Quantum Max Cut on a triangle-free graph with 9 vertices and 12 edges

On 9 qubits, hᵢⱼ = (1 − SWAPᵢⱼ)/2 projects on a singlet. Bound the top eigenvalue λ of Σ hᵢⱼ over the 12 edges 1–2, 1–5, 2–3, 2–7, 3–4, 3–8, 4–5, 5–6, 5–9, 6–7, 7–8, 8–9.

Bounds are rounded outwards (lower ones down, upper ones up). Percentages come from the printed bounds, and the share of λ that the matching achieves is rounded down.

Any state's score bounds λ from below. A maximum cut, {1,2,4,6,8,9} | {3,5,7}, misses 1–2, 8–9, and scores 10/2 as a product state. Singlets on the matching 1–5, 3–4, 6–7, 8–9 leave 1/4 on the other edges, and score 4 + 8/4 = 6.

From above, a star of d edges has Σh ≤ (d+1)/2, so the positive parts of 2⟨h⟩ − 1 form a fractional matching. Its dual, yᵢ + yⱼ ≥ 1 with y = 1/2 on every vertex, gives λ ≤ (12 + 4.5)/2 = 8.25.

Squares of Hermitian operators are nonnegative, and expand by h² = h and {hᵢⱼ, hᵢₖ} = (hᵢⱼ + hᵢₖ − hⱼₖ)/2. Images are under the 8 symmetries generated by (3 7)(4 6) and (1 4)(2 3)(6 9)(7 8).
  (4 − 3h₁₂ − 2h₁₅)² = 16 − 12h₁₂ − 9h₁₅ − 3h₂₅, weight 2, 4 images
  (3 − 2h₁₂ − (h₂₃ + h₂₇))² = 9 − 6h₁₂ − 3.5(h₂₃ + h₂₇) − (h₁₃ + h₁₇) − 0.5h₃₇, weight 24, 4 images
  (5 − 2(h₁₅ + h₄₅ + h₅₆ + h₅₉))² = 25 − 10(h₁₅ + h₄₅ + h₅₆ + h₅₉) − 2(h₁₄ + h₁₆ + h₁₉ + h₄₆ + h₄₉ + h₆₉), weight 15
The weighted sum is ≥ 0, with constant 4×2×16 + 4×24×9 + 15×25 = 1367. Dropping non-edges, each coefficient of −h should reach 168:
  1–2, 3–4, 6–7, 8–9: 2×12 + 24×6 = 168
  1–5, 4–5, 5–6, 5–9: 2×9 + 15×10 = 168
  2–3, 2–7, 3–8, 7–8: 2×24×3.5 = 168
So λ ≤ 1367/168 < 8.1370.

Diagonalization certifies 7.11838 ≤ λ ≤ 7.11839. Measured from the lower end, the stars are 16% off and these squares 14%. At level k of a hierarchy, a semidefinite program finds the best sum of squares of degree-k polynomials in Paulis or swaps:
  Pauli level 1 (9 moments): λ ≤ 10.4160, 46% off
  swap level 1 (73 moments): λ ≤ 7.4003, 4.0% off
  Pauli level 2 (73 moments, 0.1 s): λ ≤ 7.2222, 1.5% off
  swap level 1 plus products of two edges (176 moments, 0.1 s): λ ≤ 7.11839, <0.001% off

Uncertified ⟨h⟩ at swap level 1 (in brackets, the top eigenstate), for one edge of each symmetry class: 0.71 (0.64) on 1–2, 0.56 (0.55) on 1–5, 0.58 (0.59) on 2–3. The relaxation puts 12.018 on the 36 pairs within {1…9}, where a total spin ≥ 1/2 allows (9 − 1)(9 + 3)/8 = 12. That constraint alone gains almost nothing. Summed before rounding, the relaxation puts 3.122 on 1–2, 1–5, 2–3, 3–4, 4–5, whose top eigenvalue is ≈ 3.118. That constraint with its symmetry images gains almost nothing.

Total spin 9/2 scores 0. For each lower total spin S, the top eigenvalue, and its bound from swap level 1 with ⟨hS²⟩ = S(S+1)⟨h⟩ imposed:
  S = 7/2, irrep [8,1], dimension 9 − 1 = 8: x/2 ≈ 2.651, where x² − 7x + 9 = 0; bound 2.746
  S = 5/2, irrep [7,2], dimension 36 − 9 = 27: 5.175; bound 5.265
  S = 3/2, irrep [6,3], dimension 84 − 36 = 48: 6.744; bound 6.868
  S = 1/2, irrep [5,4], dimension 126 − 84 = 42: 7.118; bound 7.353
Only S = 1/2 has a bound reaching λ.

By the printed squares alone, the matching achieves 6/8.1370 ≥ 73.7% of λ. With an integral matching the star formula would read (12 + 4)/2 = 8, which the squares miss but diagonalization confirms.